Frustrating spins 1/2 on an 11-site fragment of the body-centred cubic lattice

All 11 sites have spin s = 1/2. H = Σ J Sᵢ·Sⱼ over 16 bonds:
J = 1 on 1–4, 1–5, 2–4, 2–5, 3–6, 4–7, 5–7, 7–8, 7–9, 7–10
J = −1 on 3–7, 6–8, 6–9, 8–11, 9–11
J = x on 1–3
As x rises from 0, bound the first point x* at which the ground state's total spin changes.

Bounds are rounded outwards (lower ones down, upper ones up), and the intercepts and slopes of the states' lines are rounded up. Percentages come from the printed bounds.

Write H = A + xB. For x ≤ 0, Lieb–Mattis applies to the sublattices {1,2,3,7} and {4,5,6,8,9,10,11}, of spins 4×1/2 = 2 and 7×1/2 = 7/2, so S = 3/2. Let E be the lowest energy with S = 3/2, and F that of the other 5 sectors. Certified diagonalization (<0.1 s) gives, at x = 0:
S | multiplets | energy ≥ | slope ⟨B⟩ ≤
1/2 | 132 | −4.660 | 0.123
3/2 | 165 | −5.116 | 0.115
5/2 | 110 | −4.418 | 0.170
7/2 | 44 | −3.427 | 0.193
9/2 | 10 | −1.668 | 0.248
The one sector left out has energy ≥ 1.249.

Split B into solvable pieces:
  S₁·S₃ ≥ −(1/2)×(1/2 + 1) = −0.75
So B ≥ −0.75. By Weyl, F ≥ −4.66 − 0.75x while E's state at x = 0 gives E ≤ −5.115 + 0.115x, so x* ≥ 0.455/0.865 ≥ 0.526.

E and F are concave, so they lie above their chords and below their states' lines ⟨A⟩ + x⟨B⟩. The spin holds while one of E's lines is under F's chords, and has changed once one of F's lines is under E's chords. A coarse scan first finds the spin changed at x = 3, so start there.
x = 3: E ≥ −5.791 with line −3.997 − 0.597x, and F ≥ −5.985 (S = 5/2) with line −3.821 − 0.721x.
  −5.115 + 0.115x minus F's chord is −0.455 at 0 and 1.215 at 3, so x* ≥ 3×0.455/1.67 ≥ 0.81.
  −3.821 − 0.721x minus E's chord is 1.295 at 0 and −0.193 at 3, so x* ≤ 3×1.295/1.488 ≤ 2.62.
x = 2: E ≥ −5.29 with line −4.538 − 0.375x, and F ≥ −5.274 (S = 5/2) with line −3.879 − 0.696x.
  −5.115 + 0.115x minus F's chord is −0.455 at 0 and 0.389 at 2, so x* ≥ 2×0.455/0.844 ≥ 1.07.
  −3.879 − 0.696x minus E's chord is 0.019 at 2 and −0.176 at 3, so x* ≤ 2 + 1×0.019/0.195 ≤ 2.10.
x = 1.5: E ≥ −5.142 with line −4.824 − 0.211x, and F ≥ −4.931 (S = 5/2) with line −3.926 − 0.669x.
  [0, 1.5] is safe: at worst, where two of E's lines meet at 0.291/0.326, −5.012 < −4.822.
  [1.5, 2] is safe: at worst, at 2, −5.288 < −5.274.
  −4.538 − 0.375x minus F's chord is −0.014 at 2 and 0.322 at 3, so x* ≥ 2 + 1×0.014/0.336 ≥ 2.041.
x = 2.13: E ≥ −5.341 with line −4.457 − 0.414x, and F ≥ −5.365 (S = 5/2) with line −3.869 − 0.701x.
  −4.538 − 0.375x minus F's chord is −0.014 at 2 and 0.02825 at 2.13, so x* ≥ 2 + 0.13×0.014/0.04225 ≥ 2.043.
  −3.869 − 0.701x minus E's chord is 0.019 at 2 and −0.02113 at 2.13, so x* ≤ 2 + 0.13×0.019/0.04013 ≤ 2.062.
x = 2.05: E ≥ −5.3084 with line −4.507 − 0.3908x, and F ≥ −5.3084 (S = 5/2) with line −3.8757 − 0.6988x.
  −4.507 − 0.3908x minus F's chord is −0.0146 at 2 and 0.00026 at 2.05, so x* ≥ 2 + 0.05×0.0146/0.01486 ≥ 2.0491.
  −3.8757 − 0.6988x minus E's chord is 0.00016 at 2.05 and −0.023144 at 2.13, so x* ≤ 2.05 + 0.08×0.00016/0.023304 ≤ 2.0506.

So 2.0491 ≤ x* ≤ 2.0506. The width is 0.073% of the lower end, and Weyl's bound reached 26% of that end. Classical spins start to cant near 0.600. Further diagonalization finds a ground state with S = 5/2 at x = 2.06, 3, 5 and 10.